Slowest relaxation of a stirred mixture of 4 species

N particles react by
2A ⇌ C + D, k = 2 forward, 4 back
A + B ⇌ 2C, k = 4 forward, 2 back
A + C ⇌ B + D, k = 1 forward, 4 back
at rates k·nn′/N, or k·n(n − 1)/N for like reactants. Bound the master equation's least nonzero decay rate Δ, over all compositions, as N → ∞.

All bounds are rounded outwards (lower ones down, upper ones up). The percentage width comes from the printed bounds.

Write dp/dt = −Hp/N. Detailed balance holds at A:B:C:D = 2:1:2:1, so H is similar to a sum of positive terms hᵢⱼ, one for each pair of particles. It conserves 2n(B) + n(C) − n(D). Two particles: H = [[4,−4], [−4,4]] on AA,CD; H = [[4,−4], [−4,4]] on AB,CC; H = [[1,−4], [−1,4]] on AC,BD; and H = 0 on any other pair. So a pair term has norm 8.

Upper bounds. The fractions obey a′ = −4a² − 4ab − ac + 4bd + 2c² + 8cd, b′ = −4ab + ac − 4bd + 2c², c′ = 2a² + 8ab − ac + 4bd − 4c² − 4cd, d′ = 2a² + ac − 4bd − 4cd. Near an equilibrium, linear observables are eigenfunctions up to an error of order 1/√N, so each nonzero eigenvalue x of the linearized dynamics is at least Δ. Among the species present, its matrix is minus the Jacobian. For absent species it is instead minus the rate matrix of one such particle in that background, which counts as lost when a reaction leaves two of them. A search for equilibria with low x gave these examples. By composition A:B:C:D,
0:1:0:0 has [[4,0,0,0], [0,0,0,0], [0,0,0,0], [0,0,0,4]], x²(x − 4)² = 0, so Δ ≤ 4.
0:0:0:1 has [[0,0,0,0], [0,4,0,0], [0,0,4,0], [0,0,0,0]], x²(x − 4)² = 0, so Δ ≤ 4.
72:1:12:216 has [[592,−576,−1704,−100], [−8,1152,−120,4], [−284,−1440,1032,44], [−300,864,792,52]]/301, x²(1849x² − 17372x + 38704) = 0, so Δ ≤ 3.632.
2:1:2:1 has [[11,2,−7,−10], [1,6,−5,2], [−7,−10,11,2], [−5,2,1,6]]/3, x²(x − 4)(3x − 22) = 0, so Δ ≤ 4.
4:8:8:1 has [[72,12,−36,−96], [24,20,−36,32], [−72,−36,72,0], [−24,4,0,64]]/21, x²(49x² − 532x + 1328) = 0, so Δ ≤ (38 − 2√29)/7 ≤ 3.890.

Lower bounds. H² sums products of pair terms that coincide (≥ 0), share one particle (T) or are disjoint (R ≥ 0). If T + tR ≥ κH for n particles and some fixed t, averaging over the n-subsets of N particles gives T + tR(n − 3)/(N − 3) ≥ κH(N − 2)/(n − 2). For large N the left side is at most H², so Δ ≥ κ/(n − 2). For n = 3, κ is the least generalized eigenvalue away from the zero mode. On the classes of connected states on which H acts, leaving out repeated spectra:
AAA,ACD,BDD: H = [[12,−4,0], [−12,5,−8], [0,−1,8]], T = [[96,−36,32], [−108,44,−64], [12,−8,32]], κ² − 12κ + 28 = 0, κ = 6 − 2√2
AAB,ACC,BCD: H = [[12,−4,−4], [−8,6,−4], [−4,−2,8]], T = [[96,−32,−32], [−64,34,−4], [−32,−2,36]], (5κ − 19)(κ − 8) = 0, κ = 19/5
AAD,CDD: H = [[4,−8], [−4,8]], T = [[16,−32], [−16,32]], κ = 4
So Δ ≥ 3.17.
For n = 4, t = 1, κ is the least generalized eigenvalue away from the zero mode. On the classes of connected states on which H acts, leaving out repeated spectra:
AAAA,AACD,ABDD,CCDD: H = [[24,−4,0,0], [−24,10,−8,−16], [0,−2,12,−4], [0,−4,−4,20]], T + R = [[480,−104,32,64], [−624,202,−72,−320], [48,−18,104,−64], [96,−80,−64,320]], 7κ³ − 309κ² + 4124κ − 16256 = 0, κ = 7.160
AAAB,AACC,ABCD,BBDD,CCCD: H = [[24,−4,−4,0,0], [−12,12,−4,0,−12], [−12,−4,13,−16,−12], [0,0,−1,16,0], [0,−4,−4,0,24]], T + R = [[480,−96,−100,64,96], [−288,172,16,64,−288], [−300,16,208,−384,−300], [12,4,−24,192,12], [96,−96,−100,64,480]], (κ − 16)(2κ³ − 91κ² + 1236κ − 5012) = 0, κ = 7.583
AAAC,AABD,ACCD,BCDD: H = [[15,−4,−8,0], [−3,16,−4,−8], [−12,−8,14,−8], [0,−4,−2,16]], T + R = [[222,−40,−152,96], [−30,216,−48,−160], [−228,−96,234,−136], [36,−80,−34,200]], 11κ³ − 439κ² + 5542κ − 21608 = 0, κ = 7.622
AAAD,ACDD,BDDD: H = [[12,−8,0], [−12,9,−12], [0,−1,12]], T + R = [[144,−104,96], [−156,120,−192], [12,−16,96]], κ² − 20κ + 88 = 0, κ = 10 − 2√3
AADD,CDDD: H = [[4,−12], [−4,12]], T + R = [[32,−96], [−32,96]], κ = 8
So Δ ≥ 3.26.

Lower bounds on Δ as n grows. Knabe's version uses only the n-particle gap ε and the pair term's norm, and the other columns are κ/(n − 2):
n | largest matrix | gap ε of H ≥ | Knabe (ε − 8)/(n − 2) | t = 0 | t = 1 | t = 100 | seconds
3 | 3 | 8.468 | 0.468 | 3.17 | 3.17 | 3.17 | 0.04
4 | 5 | 12 | 2 | 3.26 | 3.26 | 3.26 | 0.06
5 | 6 | 15.57 | 2.52 | 10/3 | 10/3 | 10/3 | 0.09
7 | 10 | 22.82 | 2.964 | 3.42 | 3.42 | 3.42 | 0.1
10 | 18 | 33.84 | 3.23 | 3.48 | 3.49 | 3.49 | 0.2
15 | 36 | 51.93 | 3.37 | 3.50 | 3.52 | 3.53 | 0.4
25 | 91 | 87.97 | 3.47 | 3.50 | 3.556 | 3.557 | 1

So 3.557 ≤ Δ ≤ 3.632, a width of 2.1% of the upper bound. A worst state (uncertified) at n = 25, t = 100 has mean composition 13:3:1:83%, against 24:<1:4:72% for the best equilibrium above.